A one-dimensional cluster A₃B₂ with contact forces

The real line holds three bosons A of mass 4 and two bosons B of mass 1. H = Σpᵢ²/2mᵢ + Σgᵢⱼδ(xᵢ − xⱼ) over ten pairs (ħ = 1), where g(AA) = −1, g(AB) = −1 and g(BB) = −1. Is A₃B₂ stable, and where is the bottom E of its spectrum?

Decimal bounds, including those on the margin of stability, are rounded outwards (lower ones down, upper ones up). Percentages come from the printed bounds.

A pair of reduced mass μ has the cusp exp(−κ|x|), with κ = −μg: κ(AA) = 1 × 2 = 2, κ(AB) = 1 × 4/5 = 4/5 and κ(BB) = 1 × 1/2 = 1/2. So A₂ is bound at −½ × 2 × 1 = −1, AB is bound at −½ × 4/5 × 1 = −2/5 and B₂ is bound at −½ × 1/2 × 1 = −1/4.

Hall–Post: the internal kinetic energy is the sum of the pairs' relative ones with weights (mᵢ + mⱼ)/14, and each weight divides that pair's energy. That gives E ≥ −3 × 1/(4/7) − 6 × (2/5)/(5/14) − (1/4)/(1/7) = −343/25 = −13.7200.

Barta: E is at least the least Hψ/ψ of any positive ψ. The product ψ of the ten cusps cancels every δ, and decays in each gap at the rate a = Σκ of the pairs spanning it. With vᵢ = −∂ᵢ ln ψ/mᵢ, the six orderings up to reflection have
ordering | a | v | Hψ/ψ = −Σ½mv² | probability, rounded to sum to 1
AAABB | 28/5, 36/5, 24/5, 29/10 | −7/5, −2/5, 3/5, 19/10, 29/10 | −98/25 − 8/25 − 18/25 − 361/200 − 841/200 = −1097/100 | 0.2724
AABAB | 28/5, 36/5, 69/10, 29/10 | −7/5, −2/5, 3/10, 1, 29/10 | −98/25 − 8/25 − 9/200 − 2 − 841/200 = −1049/100 | 0.1895
AABBA | 28/5, 36/5, 69/10, 28/5 | −7/5, −2/5, 3/10, 13/10, 7/5 | −98/25 − 8/25 − 9/200 − 169/200 − 98/25 = −181/20 | 0.0982
ABAAB | 28/5, 69/10, 69/10, 29/10 | −7/5, −13/10, 0, 1, 29/10 | −98/25 − 169/200 − 2 − 841/200 = −1097/100 | 0.1978
ABABA | 28/5, 69/10, 69/10, 28/5 | −7/5, −13/10, 0, 13/10, 7/5 | −98/25 − 169/200 − 169/200 − 98/25 = −953/100 | 0.0512
BAAAB | 29/10, 69/10, 69/10, 29/10 | −29/10, −1, 0, 1, 29/10 | −841/200 − 2 − 2 − 841/200 = −1241/100 | 0.1909
The least value, in BAAAB, proves E ≥ −1241/100 = −12.4100. The probabilities go as 1/Πa, halved for ABABA and BAAAB with no separate mirror image, and averaging with their unrounded values gives E ≤ −10.8918.

The v need not be a gradient. Squaring ∂ᵢ + mᵢvᵢ proves E ≥ −max Σ½mv² whenever the separation speeds of two neighbours, before and after their exchange, add up to at least −2g: 2 for AA, 2 for AB and 2 for BB. The optimum rounds to this, with v reversed and negated in mirror images.
ordering | v | Σ½mv²
AAABB | −1.4, −0.4, 0.6, 1.89, 2.89 | 10.9221
AABAB | −1.44, −0.44, 0.39, 1.1, 2.79 | 10.9225
AABBA | −1.5, −0.5, 0.29, 1.29, 1.6 | 10.9941
ABAAB | −1.49, −1.12, 0.05, 1.05, 2.73 | 11.00385
ABABA | −1.53, −1.21, 0, 1.21, 1.53 | 10.8277
BAAAB | −2.63, −1, 0, 1, 2.63 | 10.9169
In AAABB, for instance, AA has 2 × 1 = 2, AB has 1.29 + 0.71 = 2 with AABAB and BB has 2 × 1 = 2. Hence E ≥ −11.00385.

For an upper bound, let the rate in a gap depend freely on the two groups that it separates: a = 5.8 for A–A₂B₂, 2.8 for B–A₃B, 7.3 for A₂–AB₂, 7 for AB–A₂B and 4.7 for B₂–A₃.
ordering | probability | v | Σ½mv² | contacts Σga
AAABB | 0.2786 | −1.45, −0.375, 0.65, 1.9, 2.8 | 11.06 | −5.8 − 7.3 − 4.7 − 2.8 = −20.6
AABAB | 0.1870 | −1.45, −0.375, 0.3, 1.05, 2.8 | 10.66 | −5.8 − 7.3 − 7 − 2.8 = −22.9
AABBA | 0.0903 | −1.45, −0.375, 0.3, 1.2, 1.45 | 9.456 | −5.8 − 7.3 − 7 − 5.8 = −25.9
ABAAB | 0.1950 | −1.45, −1.2, 0, 1.05, 2.8 | 11.05 | −5.8 − 7 − 7 − 2.8 = −22.6
ABABA | 0.0471 | −1.45, −1.2, 0, 1.2, 1.45 | 9.850 | −5.8 − 7 − 7 − 5.8 = −25.6
BAAAB | 0.2020 | −2.8, −1.05, 0, 1.05, 2.8 | 12.25 | −2.8 − 7 − 7 − 2.8 = −19.6
The unrounded entries give E ≤ −10.9120, and sums of 3, 8 and 24 such functions, with identical particles told apart and then symmetrized, give −10.9171, −10.9214 and −10.9223 (3.7 s).

Against E ≤ −10.9223, relative gaps are 26% for Hall–Post, 14% for Barta and 0.15% for the unrounded v, whose bound is −10.9387 (20 ms). Uncertified, the optimum's multipliers (and the trial state) give probability 0.275 (0.274) to AAABB, 0.222 (0.211) to BAAAB and 0.196 (0.197) to ABAAB, the trial state's three likeliest orderings, while ⟨δ⟩ is 3.12 (3.13) for AA, 1.85 (1.84) for AB and 1.41 (1.39) for BB.

The same bound on the fragments gives thresholds of at least −6.8133 for B + A₃B, at least −4.6346 for A + A₂B₂, −17/4 for B₂ + A₃, at least −2.7385 for AB + A₂B and at least −2.4035 for A₂ + AB₂. So A₃B₂ is stable, by at least 4.1090, or about 38% of |E|.